Five strictly correlated electrons in a row of three model atoms

On a continuous line, the density ρ is a sum of normalized peaks, with weights 2.25 for exp(−|x|), 1.75 for exp(−2|x − 4|) and 1 for exp(−2|x − 10|). Pairs at distance d repel with w = 1/d. V is the least mean repulsion of any plan, a joint distribution of the five positions with density ρ.

Bounds on the repulsion are rounded outwards (lower ones down, upper ones up), but the terms of a sum to the nearest. Gaps come from the printed numbers.

Let N(x) be the mean number to the left of x. For falling, convex w, Seidl's plan is optimal (Colombo, De Pascale and Di Marino): draw t uniformly from (0, 1), and put the electrons where N(x) = t, t + 1, t + 2, t + 3 and t + 4. It keeps the count in every interval as steady as whole numbers allow. Here the electrons' territories meet at x = −0.12, 1.48, 3.94 and 7.26.

To bound its energy, cut t into K equal slices. Since w is convex, a pair's mean repulsion in a slice is at least w at its mean distance (Jensen), and at most the chord of w there, drawn across all distances that the positions' ranges allow (w at the least, if they are unbounded). For K = 5, with the chords from unrounded positions:
t | ranges of the positions | mean positions | repulsion ≥ | ≤
0 to 0.2 | −∞ to −1.73, −0.12 to 0.07, 1.48 to 2.49, 3.94 to 4.06, 7.26 to 9.54 | −2.73, −0.02, 1.95, 4.00, 9.05 | 0.3690 + 0.2137 + 0.1486 + 0.0849 + 0.5076 + 0.2488 + 0.1103 + 0.4878 + 0.1408 + 0.1980 ≥ 2.50 | 3.03
0.2 to 0.4 | −1.73 to −1.03, 0.07 to 0.28, 2.49 to 3.25, 4.06 to 4.20, 9.54 to 9.89 | −1.34, 0.17, 2.93, 4.13, 9.74 | 0.662 + 0.234 + 0.183 + 0.090 + 0.362 + 0.253 + 0.104 + 0.833 + 0.147 + 0.178 ≥ 3.04 | 3.25
0.4 to 0.6 | −1.03 to −0.63, 0.28 to 0.55, 3.25 to 3.58, 4.20 to 4.41, 9.89 to 10.11 | −0.818, 0.408, 3.433, 4.299, 10.000 | 0.816 + 0.235 + 0.195 + 0.092 + 0.331 + 0.257 + 0.104 + 1.155 + 0.152 + 0.175 ≥ 3.51 | 3.71
0.6 to 0.8 | −0.63 to −0.34, 0.55 to 0.91, 3.58 to 3.79, 4.41 to 4.76, 10.11 to 10.46 | −0.478, 0.719, 3.694, 4.565, 10.265 | 0.835 + 0.240 + 0.198 + 0.093 + 0.336 + 0.260 + 0.105 + 1.148 + 0.152 + 0.175 ≥ 3.54 | 3.74
0.8 to 1 | −0.34 to −0.12, 0.91 to 1.48, 3.79 to 3.94, 4.76 to 7.26, 10.46 to ∞ | −0.23, 1.17, 3.87, 5.27, 10.96 | 0.714 + 0.244 + 0.182 + 0.089 + 0.370 + 0.244 + 0.102 + 0.714 + 0.141 + 0.176 ≥ 2.97 | 3.54

Averaging over the slices, with the last upper bound standing for V in gap/V:
K | V ≥ | V ≤ | gap/V | time
1 | 2.96 | no bound | – | 0.01 s
2 | 3.01 | 5.12 | 67% | 0.02 s
5 | 3.112 | 3.454 | 11% | 0.04 s
20 | 3.1456 | 3.1750 | 0.93% | 0.1 s
100 | 3.14865 | 3.15082 | 0.069% | 0.6 s
500 | 3.148860 | 3.149065 | 0.0065% | 3 s

The dual certificate is the Kantorovich potential u, whose slope at x is the leftward force from the other electrons when one is at x. With u(−∞) = 0, uncertified and from unrounded positions:
x | ρ | N(x) | the others | u′ | u
−4 | 0.021 | 0.021 | −0.1, 1.6, 4.0, 8.4 | 0.12 | 0.65
−3 | 0.056 | 0.056 | −0.1, 1.7, 4.0, 8.9 | 0.19 | 0.80
−2 | 0.15 | 0.152 | 0.0, 2.2, 4.0, 9.4 | 0.34 | 1.05
−1 | 0.41 | 0.414 | 0.3, 3.3, 4.2, 9.9 | 0.70 | 1.55
0 | 1.1 | 1.125 | −2.2, 2.1, 4.0, 9.3 | 0.10 | 2.23
1 | 0.42 | 1.838 | −0.3, 3.8, 4.9, 10.6 | −0.39 | 1.83
2 | 0.18 | 2.114 | −2.3, 0.0, 4.0, 9.3 | −0.03 | 1.63
3 | 0.29 | 2.312 | −1.3, 0.2, 4.1, 9.8 | 0.62 | 1.87
4 | 1.8 | 3.104 | −2.4, 0.0, 1.9, 9.2 | −0.29 | 2.76
5 | 0.24 | 3.874 | −0.3, 1.1, 3.8, 10.7 | −0.83 | 1.60
6 | 0.035 | 3.981 | −0.1, 1.4, 3.9, 11.6 | −0.28 | 1.12
7 | 0.0078 | 3.998 | −0.1, 1.5, 3.9, 12.8 | −0.13 | 0.93
8 | 0.019 | 4.008 | −4.9, −0.1, 1.5, 3.9 | −0.11 | 0.81
9 | 0.14 | 4.067 | −2.8, −0.1, 1.8, 4.0 | −0.08 | 0.72
10 | 1.0 | 4.500 | −0.8, 0.4, 3.4, 4.3 | −0.07 | 0.64
11 | 0.14 | 4.932 | −0.2, 1.3, 3.9, 5.3 | −0.07 | 0.57

Moving the peaks, with their shapes fixed (K = 200):
centres | V ≥ | V ≤
0, 2, 5 | 4.94237 | 4.94336
0, 3, 7.5 | 3.76247 | 3.76326
0, 6, 15 | 2.56541 | 2.56629
0, 8, 20 | 2.29694 | 2.29787